Vibrational levels v = 0 to 3 of ¹²¹Sb²H⁻

The ²Π state of ¹²¹Sb²H⁻, not rotating and with electron spin ignored, is modelled in cm⁻¹ on the whole line by

H = −19.15 d²/dx² + V, V = 21260y² + 300y³ + 1200y⁴ − 400y⁵, y = 1 − e⁻ˣ < 1.

Here x = 1.5(r − 1.744) for a bond length r in Å, and the reduced mass 1.9811 u gives the kinetic coefficient K = 19.15. V was fitted to CCSD(T)/def2-TZVPPD energies from 1.42 to 2.40 Å (rms error 10 cm⁻¹ about its unrounded minimum) and made to keep a single well outside that range; the rounded numbers define H.

Enclose the eigenvalues E₀ < … < E₃. Could a single Morse curve have these 4 levels? All claims are about this model, not about experiment.

Bounds, including derived ones and any figure marked "at least", are rounded outwards (lower ones down, upper ones up). Unless stated otherwise, widths and differences come from the printed numbers.

A lower bound on E₃ from a trial function needs one on E₄ first. The Morse curve M = 21600(y + 0.0008)² − 26 lies under V, since V − M ≈ 25.99 − 34.56y − 340y² + 300y³ + 1200y⁴ − 400y⁵ is never negative for y ≤ 1 (Sturm's theorem). Its levels, 1287.326(v + ½) − 19.15(v + ½)² − 26, are lower bounds by the min–max principle: E₀ ≥ 612.8, E₁ ≥ 1861.9, E₂ ≥ 3072.6, E₃ ≥ 4245.0 and E₄ ≥ 5379.1.

As trial functions take φ_v = exp(−(33.04 − v)x − 33.52e⁻ˣ) L_v^(66.08 − 2v)(67.04e⁻ˣ), with L a Laguerre polynomial. They are the eigenfunctions of a Morse curve close to 21517(y + 0.000597)², and their mean energies ε and variances σ² are rational. Kato's inequalities, ε − σ²/(β − ε) ≤ E_v ≤ ε + σ²/(ε − α) for E_(v−1) ≤ α < ε < β ≤ E_(v+1), pass each level's best bound so far to its neighbour. Going down, the first step is 4254.9402 − 81.67/(5379.1 − 4254.9402) for E₃. Going up from E₀ ≤ 634.160, the first step is 1875.8687 + 25.59/1241.7087 for E₁.

v | ε | σ² | lower | upper
0 | 634.1599 | 16.37 | 634.146 | 634.160
1 | 1875.8687 | 25.59 | 1875.847 | 1875.890
2 | 3082.8792 | 35.39 | 3082.849 | 3082.909
3 | 4254.9402 | 81.67 | 4254.867 | 4255.010

Lehmann's method uses all functions at once: if (H − λ)(H − 5379.1) is negative on a j-dimensional space, at least j levels lie between λ and 5379.1, and as at most 4 lie below that, E_(4−j) > λ. Take exp(−(30.04 + k)x − 33.52e⁻ˣ) for k = 0, …, N − 1, which span φ₀ to φ₃ at N = 4. With Ritz values from above, the widths, in parts per million of the fundamental (1242 cm⁻¹), are as follows. The first row is the table above, and the others are taken before rounding. Only the first row's time includes optimizing the exponents.

functions | E₀ | E₁ | E₂ | E₃ | time
one each | 11 | 35 | 48 | 120 | 400 ms
N = 4 | 0.15 | 3.4 | 9.5 | 54 | 6 ms
N = 8 | <0.001 | <0.001 | 0.0049 | 2.4 | 8 ms
N = 12 | <0.001 | <0.001 | <0.001 | <0.001 | 10 ms

Combining the same 4 functions divides the width by 73 for E₀, and by 2.2 for E₃. To these digits no ε falls below its level, though only that of φ₀ is an upper bound in general. The best of these enclosures for ¹²¹Sb²H⁻, rounded outwards, are:

v | E_v | E_v − 2E_(v−1) + E_(v−2)
0 | [634.1518, 634.1519] | –
1 | [1875.8663, 1875.8664] | –
2 | [3082.8779, 3082.8780] | [−34.7031, −34.7027]
3 | [4254.9163, 4254.9164] | [−34.9734, −34.9730]

A Morse spectrum has equal second differences, so these levels are not one. Extrapolating it from the lowest three gives 3E₂ − 3E₁ + E₀ for v = 3. That lies in [4255.1863, 4255.1870], and is too high by at least 0.26 cm⁻¹.

Gaps and ratios use the printed bounds unless stated. Intermediate decimals and uncertified values are each rounded from full precision.